A particle in a floor plan of 16 rectangles

· · · A · ·
B C D E F G
H I J K L M
N O P · · ·

The columns are 3, 1, 2, 4, 3 and 3 wide, and the rows, from the top, 3, 3, 2 and 4 high. Bound the lowest eigenvalue λ of the continuum −∇² in the lettered region, with ψ = 0 on its walls. Which shared edges matter most to the lower bound?

Bounds are rounded outwards (lower ones down, upper ones up). Gaps, losses and percentages come from the printed bounds.

Enlarging the region lowers λ, so the enclosing 16×12 box gives λ ≥ π²(1/256 + 1/144) ≥ 0.1070. Rounding it into a disc of the same area 116 also lowers it (Faber–Krahn), so λ ≥ 2.4048²π/116 ≥ 0.1566. Along a wall-to-wall chord of length ℓ, the kinetic energy is at least π²/ℓ² per unit probability. Summed over the axis-parallel chords through a point, 1/ℓ² is 1/256 + 1/81 = 337/20736 in B, C, D, H, I and J; 1/256 + 1/64 = 5/256 in E and K; 1/81 + 1/36 = 13/324 in N, O and P; 1/256 + 1/25 = 281/6400 in F, G, L and M; 1/64 + 1/16 = 5/64 in A. So λ ≥ 337π²/20736 ≥ 0.1604.

The inscribed 6×9 rectangle BCDHIJNOP gives λ ≤ 13π²/324 ≤ 0.3961. A better trial state mixes the normalized ground states of three rectangles, each extended by zero: u₁ on BCDHIJNOP (6×9, level 0.3961), u₂ on BCDEFGHIJKLM (16×5, level 0.4334) and u₃ on AEK (4×8, level 0.7711). Where they overlap, (∫uᵢuⱼ, ∫∇uᵢ·∇uⱼ) is (0.283, 0.0455) for u₁u₂; (0.478, 0.0923) for u₂u₃. These are rounded to the safe side, and ψ = 10u₁ + 8u₂ + u₃ has ∫ψ² ≥ 217.928 and ∫|∇ψ|² ≤ 76.8755, so λ ≤ 0.3528.

Hersch's method gives each shared edge its own number p, and adds p∫ψ² over that edge to the energy on one side and −p∫ψ² on the other, which changes nothing in total. Each rectangle then separates into intervals with these Robin coefficients at their ends (∞ at walls), and λ is at least the lowest rectangle's level. The table gives each interval's two coefficients and its ground state, with rounded constants and coordinates measured within the rectangle, and adds up the exact levels, each rounded down.

rectangle | x ends: ground state | y ends: ground state | level ≥
A | (∞, ∞): sin(πx/4) | (−0.61, ∞): sinh(0.572(3−y)) | 0.616 − 0.327 = 0.289
B | (∞, −0.21): sin(0.339x) | (−0.14, ∞): sin(0.415(3−y)) | 0.114 + 0.172 = 0.286
C | (0.21, −0.09): cos(0.312x − 0.59) | (−0.11, ∞): sin(0.442(3−y)) | 0.097 + 0.195 = 0.292
D | (0.09, −0.06): cos(0.0970x − 0.75) | (0.01, ∞): sin(0.530(3−y)) | 0.009 + 0.280 = 0.289
E | (0.06, 0.4): cos(0.288x − 0.21) | (0.2, 0.61): cos(0.451y − 0.42) | 0.082 + 0.203 = 0.285
F | (−0.4, 0.41): sinh(0.399(3−x) + 2.1) | (0.31, ∞): sin(0.668(3−y)) | −0.160 + 0.446 = 0.286
G | (−0.41, ∞): sinh(0.283(3−x)) | (0.16, ∞): sin(0.609(3−y)) | −0.081 + 0.371 = 0.290
H | (∞, −0.16): sin(0.395x) | (0.14, 0.14): cos(0.366y − 0.37) | 0.156 + 0.133 = 0.289
I | (0.16, 0): cos(0.390(1−x)) | (0.19, 0.11): cos(0.376y − 0.47) | 0.151 + 0.141 = 0.292
J | (0, 0.31): cos(0.357x) | (0.43, −0.01): cos(0.399y − 0.82) | 0.127 + 0.159 = 0.286
K | (−0.31, 0.14): cosh(0.329(4−x) + 0.46) | (∞, −0.2): sin(0.632y) | −0.108 + 0.399 = 0.291
L | (−0.14, 0.48): sin(0.185(3−x) + 0.37) | (∞, −0.31): sin(0.514y) | 0.034 + 0.264 = 0.298
M | (−0.48, ∞): sinh(0.400(3−x)) | (∞, −0.16): sin(0.668y) | −0.161 + 0.445 = 0.284
N | (∞, −0.09): sin(0.459x) | (∞, −0.14): sin(0.275y) | 0.210 + 0.075 = 0.285
O | (0.09, 0.16): cos(0.494x − 0.18) | (∞, −0.19): sin(0.207y) | 0.243 + 0.042 = 0.285
P | (−0.16, ∞): sin(0.668(2−x)) | (∞, −0.43): sinh(0.395y) | 0.445 − 0.157 = 0.288

Hence λ ≥ 0.284, set by M. Subdividing tightens this. Each row below uses the optimal p on its grid for the lower bound, and Rayleigh–Ritz with piecewise biquadratic functions for the upper one. Graded parts grow as 1:3:5:… from both ends.

parts per side | numbers p | functions | lower | upper | gap/upper | time
1 | 22 | 45 | 0.288 | 0.316 | 8.9% | 6 ms
2 equal | 108 | 217 | 0.298 | 0.313 | 4.8% | 20 ms
4 equal | 472 | 945 | 0.3049 | 0.3116 | 2.2% | 50 ms
8 equal | 1968 | 3937 | 0.3082 | 0.3112 | 0.96% | 0.2 s
8 graded | 1968 | 3937 | 0.3094 | 0.3109 | 0.48% | 0.2 s
16 graded | 8032 | 16065 | 0.31041 | 0.31083 | 0.14% | 0.9 s

The certificate's 0.284 closes 82% of the gap between the chords' 0.1604 and the upper bound 0.31083.

The undivided rectangles give 0.2887 with optimal p. Here one edge at a time is held at p = 0, a plain Neumann cut, and the others are re-optimized.

edge | size of its best p | λ ≥ | loss
A–E | 0.61 | 0.2325 | 0.0562
E–F | 0.40 | 0.2689 | 0.0198
J–P | 0.44 | 0.2700 | 0.0187
E–K | 0.20 | 0.2703 | 0.0184
J–K | 0.31 | 0.2750 | 0.0137
F–L | 0.32 | 0.2829 | 0.0058
B–C | 0.20 | 0.2836 | 0.0051
H–I | 0.16 | 0.2838 | 0.0049
O–P | 0.16 | 0.2844 | 0.0043
B–H | 0.14 | 0.2862 | 0.0025
I–O | 0.19 | 0.2864 | 0.0023
H–N | 0.13 | 0.2864 | 0.0023
D–E | 0.06 | 0.2866 | 0.0021
N–O | 0.09 | 0.2870 | 0.0017

No other edge costs more than the last row.